The spectral gap from a supersymmetric partner

(a) On the line let W = 2x³ + x/4 and H₋ = −d²/dx² + W² − W′. Bound the gap Δ above its ground state.
(b) As in (a), with W = 2x³ + 3x.

Bounds are rounded outwards (lower ones down, upper ones up). Percentages come from the rounded numbers as printed.

(a) With Q = d/dx + W, H₋ = Q†Q annihilates the normalizable exp(−∫W). QQ† has the same spectrum without that zero, so Δ is the lowest level of H = QQ† = −d²/dx² + V, with V = W² + W′. V and its ground state are even, so only x > 0 is written. For x > 0, V = 4x⁶ + x⁴ + 97x²/16 + 1/4.

As H = H₋ + 2W′ and
  2W′ − 1/2 = 12x² ≥ 0
the Bakry–Émery bound is Δ ≥ 1/2 = 0.5.

For real w(x), integrating ‖ψ′ + wψ‖² by parts gives H = A†A + U, with A = d/dx + w and U = V + w′ − w² (w(0) = 0 leaves no boundary term). As A†A ≥ 0, Δ ≥ inf U, and a number lies under U if the difference can be written with no negative term.

With w = ax, U = 4x⁶ + x⁴ + (97/16 − a²)x² + a + 1/4, and inf U is largest near a = 2.62. For w = 5x/2,
  w′ = 5/2 and w² = 25x²/4
  U = 4x⁶ + x⁴ − 3x²/16 + 11/4
  U − 41/15 = 4x⁶ + x⁴ − 3x²/16 + 1/60 = (x² − 1/8)²(4x² + 1) + x⁴ + 1/960 ≥ 0
so Δ ≥ 41/15 > 2.7333.

With w = bx³ + ax, U = (4 − b²)x⁶ + (1 − 2ab)x⁴ + (−a² + 3b + 97/16)x² + a + 1/4, and inf U is largest near a = 2.76 and b = 0.773. For w = 3x³/4 + 11x/4,
  w′ = 9x²/4 + 11/4 and w² = 9x⁶/16 + 33x⁴/8 + 121x²/16
  U = 55x⁶/16 − 25x⁴/8 + 3x²/4 + 3
  U − 3 = 55x⁶/16 − 25x⁴/8 + 3x²/4 = (55/16)x²(x² − 5/11)² + 7x²/176 ≥ 0
so Δ ≥ 3.

With w = kx³ + bx² + ax, U = (4 − k²)x⁶ − 2bkx⁵ + (−2ak − b² + 1)x⁴ − 2abx³ + (−a² + 3k + 97/16)x² + 2bx + a + 1/4, and inf U is largest near a = 2.85, b = −0.307 and k = 1.14. For w = 6x³/5 − 7x²/20 + 57x/20,
  w′ = 18x²/5 − 7x/10 + 57/20 and w² = 36x⁶/25 − 21x⁵/25 + 557x⁴/80 − 399x³/200 + 3249x²/400
  U = 64x⁶/25 + 21x⁵/25 − 477x⁴/80 + 399x³/200 + 77x²/50 − 7x/10 + 31/10
  U − 121/40 = (x − 1/5)²[(x − 4/5)²(64x²/25 + 47639x/8000 + 5023/2000) + 41x³/8000 + 293x²/5000] + (1/16)(x − 2/5)² + 193x/156250 + 441/625000 ≥ 0
so Δ ≥ 121/40 = 3.025.

No orthogonality is needed for an upper bound on the partner. Take ψ = (1 + 4x²/3)φ with φ = e^(−5x²/2), so that ψ′/φ = −20x³/3 − 7x/3. Averaging over the normalized φ², ⟨xⁿ⁺²⟩/⟨xⁿ⟩ = (n + 1)/10, so ⟨x²⟩ = 1/10, ⟨x⁴⟩ = 3/100, ⟨x⁶⟩ = 3/200, ⟨x⁸⟩ = 21/2000 and ⟨x¹⁰⟩ = 189/20000. Then
  norm = ⟨16x⁴/9 + 8x²/3 + 1⟩ = 4/75 + 4/15 + 1 = 33/25
  kinetic = ⟨400x⁶/9 + 280x⁴/9 + 49x²/9⟩ = 2/3 + 14/15 + 49/90 = 193/90
  potential = ⟨64x¹⁰/9 + 112x⁸/9 + 157x⁶/9 + 317x⁴/18 + 323x²/48 + 1/4⟩ = 42/625 + 49/375 + 157/600 + 317/600 + 323/480 + 1/4 = 114647/60000
and Δ ≤ (193/90 + 114647/60000)/(33/25) < 3.0722.

So 3.0250 ≤ Δ ≤ 3.0722, a gap of 1.5% of Δ itself. Numerically (uncertified) Δ ≈ 3.06683. On the same scale the lower bounds 0.5000, 2.7333, 3.0000 and 3.0250 miss it by 84%, 11%, 2.2% and 1.4%, and the upper by 0.18%.

(b) For x > 0, V = 4x⁶ + 12x⁴ + 15x² + 3.

As H = H₋ + 2W′ and
  2W′ − 6 = 12x² ≥ 0
the Bakry–Émery bound is Δ ≥ 6.

With w = ax, U = 4x⁶ + 12x⁴ + (15 − a²)x² + a + 3, and inf U is largest near a = 4.24. For w = 13x/3,
  w′ = 13/3 and w² = 169x²/9
  U = 4x⁶ + 12x⁴ − 34x²/9 + 22/3
  U − 7 = 4x⁶ + 12x⁴ − 34x²/9 + 1/3 = (289/27)(x² − 3/17)² + 4x⁶ + 35x⁴/27 ≥ 0
so Δ ≥ 7.

The state ψ = e^(−ax²/2) has ⟨xⁿ⁺²⟩/⟨xⁿ⟩ = (n + 1)/(2a), and kinetic energy a/2. So ⟨H⟩ = a/2 + 15/(2a³) + 9/a² + 15/(2a) + 3, which has a minimum near a = 4.92, and a = 5 gives Δ ≤ 5/2 + 3/50 + 9/25 + 3/2 + 3 = 371/50 = 7.42.

So 7.00 ≤ Δ ≤ 7.42, a gap of 5.7% of Δ itself. Numerically (uncertified) Δ ≈ 7.403. On the same scale the lower bounds 6.00 and 7.00 miss it by 19% and 5.4%, and the upper by 0.23%.